A two-dimensional donor in a magnetic field B = 0.1

With a fixed charge and no spin, H = ½(p + A)² − 1/r, with A = (−0.05y, 0.05x), in effective atomic units. Enclose E, the lowest level with L_z = m = 0, in the 2D continuum.

Bounds, including intermediate ones, are rounded outwards (lower ones down, upper ones up), and each ε up to which W ≥ 0 is proved is rounded down. Gaps and percentages come from the printed numbers.

In this sector H = H₀ − 1/r with H₀ = ½p² + 0.00125r². Its transverse frequency is 0.05. Its spectrum in the sector starts at E₀ = 0.05.

Dropping the diamagnetic term leaves the Coulomb level n = 1/2, so E ≥ −2. Giving 0.49975p² to the attraction puts its level n = 1/2 at −2/0.9995. Then H₀ − 0.49975p² starts at 0.05·√0.0005 ≥ 0.001. Together, E ≥ −2.001. From above, the trial function e^(−λr) with n = 1/2 has ⟨H⟩ = 0.5λ² − 2λ + 0.001875/λ², and λ = 2 gives E ≤ −1.999.

To prove E ≥ ε, show that H − ε has no negative eigenvalue. For a share t of the kinetic energy, write H − ε = [t(p² + λ²)/2 − 1/r] + W. The bracket is diagonal in the Sturmians, which are Coulomb functions with the common exponent λ and ⟨1/r⟩ = 1. Its entries are tλn − 1, with n = radial nodes + |m| + ½, so only the first few are negative. If W ≥ 0, then W ≥ WP(PWP)⁻¹PW for any projector P (Aronszajn), and with P on a few Sturmians that leaves a finite matrix.

Now P takes all Sturmians with n ≤ N. The upper bound is Rayleigh–Ritz's in the same shells, with its own λ, and both are checked in interval arithmetic.
N | functions | λ | t | lower | upper | gap/binding | seconds, given λ
1/2 | 1 | 2 | 0.99993 | −1.99953150 | −1.99953124 | 1.3e-7 | 0.009
The binding energy obeys 2.04953124 ≤ E₀ − E ≤ 2.04953150, and relative gaps use its lower end. The earlier lower bounds fall short of the best upper one by 0.023% (free atom) and 0.072% (shared kinetic energy).

At N = 1/2 and λ = 2, a small t leaves more Sturmians with tλn < 1, and a large t makes W ≥ 0 fail sooner:
t | 1/(tλ) | W ≥ 0 is proved up to ε = | lower
0.1 | 5.00 | −0.153 | none found
0.2 | 2.50 | −0.356 | none found
0.5 | 1.00 | −0.965 | −1.99953205
0.99993 | 0.500 | −1.9995 | −1.99953150
0.99996 | 0.500 | −1.9996038 | −1.9996038

The best Ritz function's moments (uncertified), with the first trial's in brackets, are ⟨1/r⟩ ≈ 4.00 (4.00) and ⟨r²⟩ ≈ 0.375 (0.375).

Other levels, bounded the same way:
sector | level | lower | upper | level − E ≥ | ≤
m = −1 | 1 | −0.2593 | −0.2592 | 1.7402 | 1.7404
m = −2 | 1 | −0.1283 | −0.1282 | 1.8712 | 1.8714
m = −3 | 1 | −0.0871 | −0.0870 | 1.9124 | 1.9126

The sector's lowest level of H + gr² is concave in g, and its slope is the mean ⟨r²⟩. So the chords between lower bounds at ±g and E ≤ −1.99953124 enclose that mean.
g | lower at g | lower at −g | mean ≥ | ≤
0.0004 | −1.99938168 | −1.99968137 | 0.3739 | 0.3754
0.00004 | −1.99951651 | −1.99954648 | 0.368 | 0.381
0.000004 | −1.99953000 | −1.99953300 | 0.31 | 0.44
The magnetic moment is −dE/dB = −0.025⟨r²⟩, so it lies between −0.009385 and −0.009347.